Bazley against Temple for masses 3, 1 and 20 and charges −1, −1 and 10

In the 3D continuum (ħ = 1), three particles with masses 3, 1 and 20 and charges −1, −1 and 10 have
H = p₁²/6 + p₂²/2 + p₃²/40 + 1/r₁₂ − 10/r₁₃ − 10/r₂₃.
E is the bottom of the spectrum at zero total momentum.

Final and intermediate bounds are rounded outwards (lower ones down, upper ones up), with the masses around a fixed centre rounded up. Gaps come from the printed bounds.

1. Bazley's projection. Since p₃² = (p₁ + p₂)² = 0.6p₁² − 3p₂²/2 + (5/2)(0.4p₁ + p₂)², the kinetic energy is at least that of masses 2.76 and 1.09 around a fixed centre. Without 1/r₁₂ the ground state is exp(−27.6r₁₃ − 10.9r₂₃), at −138 − 109/2 = −385/2, and the next level is 327/8 higher. That alone gives E ≥ −192.5. The bare ground state has ⟨r₁₂⟩ = 3/55.2 + 3/21.8 − (3·27.6² + 7·27.6·10.9 + 3·10.9²)/(2·(77/2)³) ≤ 0.1504, so by Cauchy–Schwarz 1/r₁₂ is at least 1/0.1504 times its projector. That lifts this one state and leaves the next level where it is.
E ≥ −385/2 + min(1/0.1504, 327/8) = −8735/47 ≥ −185.852. It also shows that H's second level is at least −151.625.

2. Unscreened exponents. For ψ = exp(−26.1r₁₃ − 9.52r₂₃),
Hψ/ψ = −178.14621 + 0.005/r₁₃ − 0.004/r₂₃ + 1/r₁₂ − 12.4236·cos θ, with θ the angle at 3.
1/r₁₃ has mean and standard deviation 26.1, and 1/r₂₃ has 9.52; cos θ has mean 0 and variance 1/3. These are independent. Particle 2's cloud has the potential 1/r − (9.52 + 1/r)e^(−19.04r), and ⟨1/r₁₂²⟩ = ∫k dk/((1 + k²/2724.84)(1 + k²/362.5216))².
⟨1/r₁₂⟩ = 26.1·9.52·(26.1² + 3·26.1·9.52 + 9.52²)/35.62³ ≈ 8.34170
⟨1/r₁₂²⟩ = 2·248.472²·771.8404/590.5796² − 8·248.472⁴·ln(26.1/9.52)/590.5796³ ≈ 123.948, so Var(1/r₁₂) ≈ 54.364
⟨1/(r₁₂r₁₃)⟩ = 26.1²·9.52·45.14/35.62² ≈ 230.723, so their covariance is about 13.005
⟨1/(r₁₂r₂₃)⟩ = 9.52²·26.1·61.72/35.62² ≈ 115.067, so their covariance is about 35.654
⟨cos θ/r₁₂⟩ = 248.472²/35.62³ ≈ 1.3661
H's mean is −178.14621 + 0.005·26.1 − 0.004·9.52 + 8.34170, between −169.713 and −169.712, so E ≤ −169.712. Its variance, about (0.005·26.1)² + (0.004·9.52)² + 12.4236²/3 + 54.364 + 0.01·13.005 − 0.008·35.654 − 24.8472·1.3661, is at most 71.74.
Temple's inequality, mean − variance/(second level − mean), gives E ≥ −169.713 − 71.74/(169.712 − 151.625) ≥ −173.680.

3. Screened exponents. For ψ = exp(−26r₁₃ − 9r₂₃),
Hψ/ψ = −20651/120 − 1/(30r₁₃) − 0.55/r₂₃ + 1/r₁₂ − 11.7·cos θ.
1/r₁₃ has mean and standard deviation 26, and 1/r₂₃ has 9.
⟨1/r₁₂⟩ = 26·9·(26² + 3·26·9 + 9²)/35³ ≈ 7.962822
⟨1/r₁₂²⟩ = 2·234²·757/595² − 8·234⁴·ln(26/9)/595³ ≈ 113.3663, so Var(1/r₁₂) ≈ 49.960
⟨1/(r₁₂r₁₃)⟩ = 26²·9·44/35² ≈ 218.5273, so their covariance is about 11.494
⟨1/(r₁₂r₂₃)⟩ = 9²·26·61/35² ≈ 104.8702, so their covariance is about 33.205
⟨cos θ/r₁₂⟩ = 234²/35³ ≈ 1.2771
H's mean is −20651/120 − (1/30)·26 − 0.55·9 + 7.962822, between −169.946 and −169.945, so E ≤ −169.945. Its variance, about ((1/30)·26)² + (0.55·9)² + 11.7²/3 + 49.960 − (1/15)·11.494 − 1.1·33.205 − 23.4·1.2771, is at most 53.67.
Temple's inequality gives E ≥ −169.946 − 53.67/(169.945 − 151.625) ≥ −172.876.

Result: −172.876 ≤ E ≤ −169.945. Relative to the trial state's total binding, 169.945, the gaps are 13.3% (no repulsion), 9.4% (Bazley), 2.2% (Temple, unscreened exponents) and 1.7% (Temple, screened exponents). A large basis gives −170.073 (uncertified), 2.803 above the lower bound and 0.128 below the upper. By Eckart's inequality, the ground state's weight in exp(−26r₁₃ − 9r₂₃) is at least (169.945 − 151.625)/(172.876 − 151.625) ≥ 0.86.

Second case. Three particles with masses 3, 1 and 20 and charges −1/2, −1 and 10 have
H = p₁²/6 + p₂²/2 + p₃²/40 + 1/(2r₁₂) − 5/r₁₃ − 10/r₂₃.

1. Bazley's projection. Since p₃² = (p₁ + p₂)² = p₁²/3 − p₂²/2 + (3/2)((2/3)p₁ + p₂)², the kinetic energy is at least that of masses 20/7 and 1.03 around a fixed centre. Without 1/(2r₁₂) the ground state is exp(−100r₁₃/7 − 10.3r₂₃), at −250/7 − 103/2 = −1221/14, and the next level is 375/14 higher. That alone gives E ≥ −87.215. The bare ground state has ⟨r₁₂⟩ = 3/(200/7) + 3/20.6 − (3·(100/7)² + 7·(100/7)·10.3 + 3·10.3²)/(2·(1721/70)³) ≤ 0.1847, so by Cauchy–Schwarz 1/(2r₁₂) is at least (1/2)/0.1847 times its projector.
E ≥ −1221/14 + min((1/2)/0.1847, 375/14) ≥ −84.508. It also shows that H's second level is at least −60.429.

2. Unscreened exponents. For ψ = exp(−13r₁₃ − 9.52r₂₃),
Hψ/ψ = −5997947/75000 − 1/(60r₁₃) − 0.004/r₂₃ + 1/(2r₁₂) − 6.188·cos θ, with θ the angle at 3.
1/r₁₃ has mean and standard deviation 13, and 1/r₂₃ has 9.52; cos θ has mean 0 and variance 1/3. These are independent. Particle 2's cloud has the potential 1/r − (9.52 + 1/r)e^(−19.04r), and ⟨1/r₁₂²⟩ = ∫k dk/((1 + k²/676)(1 + k²/362.5216))².
⟨1/r₁₂⟩ = 13·9.52·(13² + 3·13·9.52 + 9.52²)/22.52³ ≈ 6.83664
⟨1/r₁₂²⟩ = 2·123.76²·259.6304/78.3696² − 8·123.76⁴·ln(13/9.52)/78.3696³ ≈ 80.1505, so Var(1/r₁₂) ≈ 33.411
⟨1/(r₁₂r₁₃)⟩ = 13²·9.52·32.04/22.52² ≈ 101.643, so their covariance is about 12.767
⟨1/(r₁₂r₂₃)⟩ = 9.52²·13·35.52/22.52² ≈ 82.5189, so their covariance is about 17.434
⟨cos θ/r₁₂⟩ = 123.76²/22.52³ ≈ 1.3411
H's mean is −5997947/75000 − (1/60)·13 − 0.004·9.52 + (1/2)·6.83664, between −76.810 and −76.809, so E ≤ −76.809. Its variance, about ((1/60)·13)² + (0.004·9.52)² + 6.188²/3 + (1/4)·33.411 − (1/60)·12.767 − 0.004·17.434 − 6.188·1.3411, is at most 12.59.
Temple's inequality, mean − variance/(second level − mean), gives E ≥ −76.810 − 12.59/(76.809 − 60.429) ≥ −77.579.

3. Screened exponents. For ψ = exp(−12.8r₁₃ − 9.3r₂₃),
Hψ/ψ = −921719/12000 − 7/(75r₁₃) − 0.235/r₂₃ + 1/(2r₁₂) − 5.952·cos θ.
1/r₁₃ has mean and standard deviation 12.8, and 1/r₂₃ has 9.3.
⟨1/r₁₂⟩ = 12.8·9.3·(12.8² + 3·12.8·9.3 + 9.3²)/22.1³ ≈ 6.69926
⟨1/r₁₂²⟩ = 2·119.04²·250.33/77.35² − 8·119.04⁴·ln(12.8/9.3)/77.35³ ≈ 76.9800, so Var(1/r₁₂) ≈ 32.100
⟨1/(r₁₂r₁₃)⟩ = 12.8²·9.3·31.4/22.1² ≈ 97.9598, so their covariance is about 12.209
⟨1/(r₁₂r₂₃)⟩ = 9.3²·12.8·34.9/22.1² ≈ 79.1073, so their covariance is about 16.804
⟨cos θ/r₁₂⟩ = 119.04²/22.1³ ≈ 1.3128
H's mean is −921719/12000 − (7/75)·12.8 − 0.235·9.3 + (1/2)·6.69926, between −76.841 and −76.840, so E ≤ −76.840. Its variance, about ((7/75)·12.8)² + (0.235·9.3)² + 5.952²/3 + (1/4)·32.100 − (7/75)·12.209 − 0.235·16.804 − 5.952·1.3128, is at most 13.14.
Temple's inequality gives E ≥ −76.841 − 13.14/(76.840 − 60.429) ≥ −77.642.

4. Retuned exponents, aimed at Temple's bound. For ψ = exp(−12.9r₁₃ − 9.4r₂₃),
Hψ/ψ = −78.28425 − 0.055/r₁₃ − 0.13/r₂₃ + 1/(2r₁₂) − 6.063·cos θ.
1/r₁₃ has mean and standard deviation 12.9, and 1/r₂₃ has 9.4.
⟨1/r₁₂⟩ = 12.9·9.4·(12.9² + 3·12.9·9.4 + 9.4²)/22.3³ ≈ 6.763598
⟨1/r₁₂²⟩ = 2·121.26²·254.77/78.05² − 8·121.26⁴·ln(12.9/9.4)/78.05³ ≈ 78.45878, so Var(1/r₁₂) ≈ 32.7125
⟨1/(r₁₂r₁₃)⟩ = 12.9²·9.4·31.7/22.3² ≈ 99.71415, so their covariance is about 12.4637
⟨1/(r₁₂r₂₃)⟩ = 9.4²·12.9·35.2/22.3² ≈ 80.68232, so their covariance is about 17.1045
⟨cos θ/r₁₂⟩ = 121.26²/22.3³ ≈ 1.32593
H's mean is −78.28425 − 0.055·12.9 − 0.13·9.4 + (1/2)·6.763598, between −76.834 and −76.833, so E ≤ −76.833. Its variance, about (0.055·12.9)² + (0.13·9.4)² + 6.063²/3 + (1/4)·32.7125 − 0.055·12.4637 − 0.13·17.1045 − 6.063·1.32593, is at most 11.48.
Temple's inequality gives E ≥ −76.834 − 11.48/(76.833 − 60.429) ≥ −77.534.

Result: −77.534 ≤ E ≤ −76.840. Relative to the trial state's total binding, 76.840, the gaps are 13.5% (no repulsion), 10.0% (Bazley), 0.96% (Temple, unscreened exponents), 1.0% (Temple, screened exponents) and 0.90% (Temple, retuned exponents). A large basis gives −76.902 (uncertified). By Eckart's inequality, the ground state's weight in exp(−12.8r₁₃ − 9.3r₂₃) is at least (76.840 − 60.429)/(77.534 − 60.429) ≥ 0.959.